Temple's inequality for a quadratic-plus-sextic potential in three dimensions

(a) A particle in three dimensions has H = −∇² + V with V = 9r⁶ − r² (ħ²/2m = 1). E₀ is its lowest energy with angular momentum ℓ = 1. Enclose E₀ from the mean and variance of H in simple states, with a proved bound on the next level.
(b) As in (a), with V = 9r⁶ − 4r².
(c) As in (a), with V = 9r⁶ − 9r².

Bounds are rounded outwards (lower ones down, upper ones up), and energy variances are rounded up. Gaps and percentages come from the rounded numbers as printed.

(a) Writing ψ = rYf(r), with Y a spherical harmonic, makes f a radial function in 5 dimensions, with ∇²f = f″ + 4f′/r and weight r⁴.

Let E₁ be the next level in this sector. The harmonic potential V₀ = 25r² has levels eₙ = 5(4n + 5). Since
  V − V₀ + 137/8 = 9r⁶ − 26r² + 137/8 = (r² − 1)²(9r² + 16) + 2(r² − 3/4)² ≥ 0
min–max gives E₁ ≥ 45 − 137/8 = 223/8.

If E₁ ≥ ρ, then (H − E₀)(H − ρ) ≥ 0, so a state of mean energy η < ρ and variance σ² gives Temple's bounds η − σ²/(ρ − η) ≤ E₀ ≤ η. Take ρ = 223/8.

For f = φ = e^(−9r²/4), (H − 45/2)f = (9r⁶ − 85r²/4)φ. Averaging over the normalized φ², ⟨rⁿ⁺²⟩/⟨rⁿ⟩ = (n + 5)/9, so ⟨r²⟩ = 5/9, ⟨r⁴⟩ = 35/81, ⟨r⁶⟩ = 35/81, ⟨r⁸⟩ = 385/729 and ⟨r¹²⟩ = 25025/19683. Then
  (f, (H − 45/2)f) = ⟨9r⁶ − 85r²/4⟩ = 35/9 − 425/36 = −95/12
  ‖(H − 45/2)f‖² = ⟨81r¹² − 765r⁸/2 + 7225r⁴/16⟩ = 25025/243 − 32725/162 + 252875/1296 = 373625/3888
so η = 45/2 − 95/12 = 175/12 and σ² = 373625/3888 − (95/12)² < 33.5. Thus E₀ ≥ 175/12 − 33.5/(223/8 − 175/12) = 46177/3828 > 12.06.

So 12.06 ≤ E₀ ≤ 14.59, a gap of 18% of the height above the bottom of the well (14.2). Numerically (uncertified) E₀ ≈ 14.073. On the same scale the lower bound misses it by 14%, and the upper by 3.6%. Weinstein's η − σ, which is first order in σ, gives only E₀ ≥ 8.79 for this state.

(b) The harmonic potential V₀ = 25r² has levels eₙ = 5(4n + 5). Since
  V − V₀ + 161/8 = 9r⁶ − 29r² + 161/8 = (r² − 1)²(9r² + 10) + 8(r² − 9/8)² ≥ 0
min–max gives E₁ ≥ 45 − 161/8 = 199/8.

Take ρ = 199/8.

For f = φ = e^(−9r²/4), (H − 45/2)f = (9r⁶ − 97r²/4)φ. Averaging over the normalized φ², ⟨rⁿ⁺²⟩/⟨rⁿ⟩ = (n + 5)/9, so ⟨r²⟩ = 5/9, ⟨r⁴⟩ = 35/81, ⟨r⁶⟩ = 35/81, ⟨r⁸⟩ = 385/729 and ⟨r¹²⟩ = 25025/19683. Then
  (f, (H − 45/2)f) = ⟨9r⁶ − 97r²/4⟩ = 35/9 − 485/36 = −115/12
  ‖(H − 45/2)f‖² = ⟨81r¹² − 873r⁸/2 + 9409r⁴/16⟩ = 25025/243 − 37345/162 + 329315/1296 = 492065/3888
so η = 45/2 − 115/12 = 155/12 and σ² = 492065/3888 − (115/12)² < 34.8. Thus E₀ ≥ 155/12 − 34.8/(199/8 − 155/12) > 10.00.

So 10.00 ≤ E₀ ≤ 12.92, a gap of 22% of the height above the bottom of the well (13.3). Numerically (uncertified) E₀ ≈ 12.247. On the same scale the lower bound misses it by 17%, and the upper by 5.1%. Weinstein's η − σ, which is first order in σ, gives only E₀ ≥ 7.01 for this state.

(c) The harmonic potential V₀ = 16r² has levels eₙ = 4(4n + 5). Since
  V − V₀ + 129/8 = 9r⁶ − 25r² + 129/8 = (r² − 1)²(9r² + 10) + 8(r² − 7/8)² ≥ 0
min–max gives E₁ ≥ 36 − 129/8 = 159/8.

Take ρ = 159/8.

For f = φ = e^(−9r²/4), (H − 45/2)f = (9r⁶ − 117r²/4)φ. Averaging over the normalized φ², ⟨rⁿ⁺²⟩/⟨rⁿ⟩ = (n + 5)/9, so ⟨r²⟩ = 5/9, ⟨r⁴⟩ = 35/81, ⟨r⁶⟩ = 35/81, ⟨r⁸⟩ = 385/729 and ⟨r¹²⟩ = 25025/19683. Then
  (f, (H − 45/2)f) = ⟨9r⁶ − 117r²/4⟩ = 35/9 − 65/4 = −445/36
  ‖(H − 45/2)f‖² = ⟨81r¹² − 1053r⁸/2 + 13689r⁴/16⟩ = 25025/243 − 5005/18 + 5915/16 = 756665/3888
so η = 45/2 − 445/36 = 365/36 and σ² = 756665/3888 − (445/36)² < 41.9. Thus E₀ ≥ 365/36 − 41.9/(159/8 − 365/36) > 5.8.

So 5.8 ≤ E₀ ≤ 10.2, a gap of 35% of the height above the bottom of the well (12.5). Numerically (uncertified) E₀ ≈ 9.00. On the same scale the lower bound misses it by 26%, and the upper by 9.6%. Weinstein's η − σ, which is first order in σ, gives only E₀ ≥ 3.6 for this state.